Partition function of an Ising spin glass on a sawtooth ring of 5 triangles

Spins σ = ±1 on sites a to j have H = −ΣJσσ′ over 15 bonds.
J = 1: ab, ai, bc, de, ef, eg, gh, gi
J = −1: ac, aj, cd, ce, fg, hi, ij
Bound ln Z at kT = 2.

Bounds are rounded outwards (lower ones down, upper ones up), and the gaps between them come from the printed numbers.

As a trial state, keep only the tree ai, bc, ce, de, eg, fg, gh, gi, ij. Correlations multiply along it, with t = tanh(1/2) = 0.4621, so the other bonds' J⟨σσ⟩ are: ab via igec, −t⁵; ac via ige, t⁴; aj via i, t²; cd via e, t²; ef via g, −t²; hi via g, −t². Gibbs–Bogoliubov adds (t⁴ − t⁵)/T to 10 ln 2 + 9 ln cosh(1/2), so ln Z ≥ 8.024. Retuning the tree's correlations gives 8.206, with ce moving most, to −0.70.

If a random tree contains each bond with probability ρ, then H is the mean of tree models with couplings J/ρ, and convexity bounds ln Z from above. With the two trees
ab, ac, aj, cd, de, eg, fg, gh, gi
ai, bc, ce, de, ef, fg, gi, hi, ij
equally likely, ln Z ≤ 10 ln 2 + 6 ln cosh(1) + 3 ln cosh(1/2) ≤ 9.895. Over all 810 spanning trees, ρ is the effective resistance: 8/15 on ac, ai, ce, eg, gi; 19/30 on ab, aj, bc, cd, de, ef, fg, gh, hi, ij. That gives 9.761.

Any n sites can hold Σρ ≤ n − 1, and within that limit the best ρ evens out |J|/ρ. The densest part is the whole graph, with Σ|J| = 15 for nine tree bonds. So ln Z ≤ 10 ln 2 + 9 ln cosh(5/6) ≤ 9.751, whatever the signs.

Splitting Z by the relative signs of some spins merges them into one, which feels the sum of their fields. Each line bounds one branch's ln Z with its own best ρ, after any constant ΣJσσ′/T among the merged spins.
a = b: field i − j; 1/2 + 9 ln 2 + 8 ln cosh(3/4) ≤ 8.805
a = −b: field −2c + i − j; −1/2 + 9 ln 2 + ln cosh(1) + 7 ln cosh(6/7) ≤ 8.480
a = b = j: field 0; 8 ln 2 + 6 ln cosh(3/4) ≤ 7.095
a = b = −j: field 2i; 1 + 8 ln 2 + ln cosh(1) + 6 ln cosh(3/4) ≤ 8.529
a = −b = j: field −2c; −1 + 8 ln 2 + ln cosh(1) + 6 ln cosh(3/4) ≤ 6.529
a = −b = −j: field −2c + 2i; 8 ln 2 + 2 ln cosh(1) + 5 ln cosh(9/10) ≤ 8.212
a = b = j = i: field g − h; 7 ln 2 + 6 ln cosh(3/4) ≤ 6.402
a = b = j = −i: field −g + h; 7 ln 2 + 6 ln cosh(3/4) ≤ 6.402
a = b = −j = i: field g − h; 2 + 7 ln 2 + 6 ln cosh(3/4) ≤ 8.402
a = b = −j = −i: field −g + h; 7 ln 2 + 6 ln cosh(3/4) ≤ 6.402
a = −b = j = i: field −2c + g − h; −1 + 7 ln 2 + ln cosh(1) + 5 ln cosh(9/10) ≤ 6.085
a = −b = j = −i: field −2c − g + h; −1 + 7 ln 2 + ln cosh(1) + 5 ln cosh(9/10) ≤ 6.085
a = −b = −j = i: field −2c + g − h; 1 + 7 ln 2 + ln cosh(1) + 5 ln cosh(9/10) ≤ 8.085
a = −b = −j = −i: field −2c − g + h; −1 + 7 ln 2 + ln cosh(1) + 5 ln cosh(9/10) ≤ 6.085
The table sums Z over these branches and those of further splits, giving each its own retuned tree for the lower bound. The spins are picked greedily for the upper bound, in an untimed search. Gaps are relative to ln Z − 10 ln 2, which by enumeration is 1.687.
spins merged | ln Z ≥ | ln Z ≤ | gap | time
ab | 8.325 | 9.349 | 61% | 0.07 s
abj | 8.377 | 9.272 | 53% | 0.1 s
abji | 8.381 | 9.290 | 54% | 0.3 s
abjih | 8.477 | 8.972 | 29% | 0.4 s
abjihe | 8.505 | 8.962 | 27% | 0.7 s
abjihef | 8.575 | 8.688 | 6.7% | 1 s

Of five rings of 3 bonds, abc, efg and ghi are frustrated. Enumeration gives the levels −9 (×28), −5 (×184), −1 (×424), 3 (×288), … and ln Z = 8.618. Bethe's choice ρ = 1 gives 8.733, which the bounds already show to be too high. At other temperatures, without branching, ln Z is bounded as follows.
T | tree ≥ | exact | reweighted ≤
8 | 7.00 | 7.05 | 7.13
4 | 7.22 | 7.38 | 7.70
1 | 11.86 | 12.45 | 16.01
1/2 | 20.77 | 21.33 | 30.71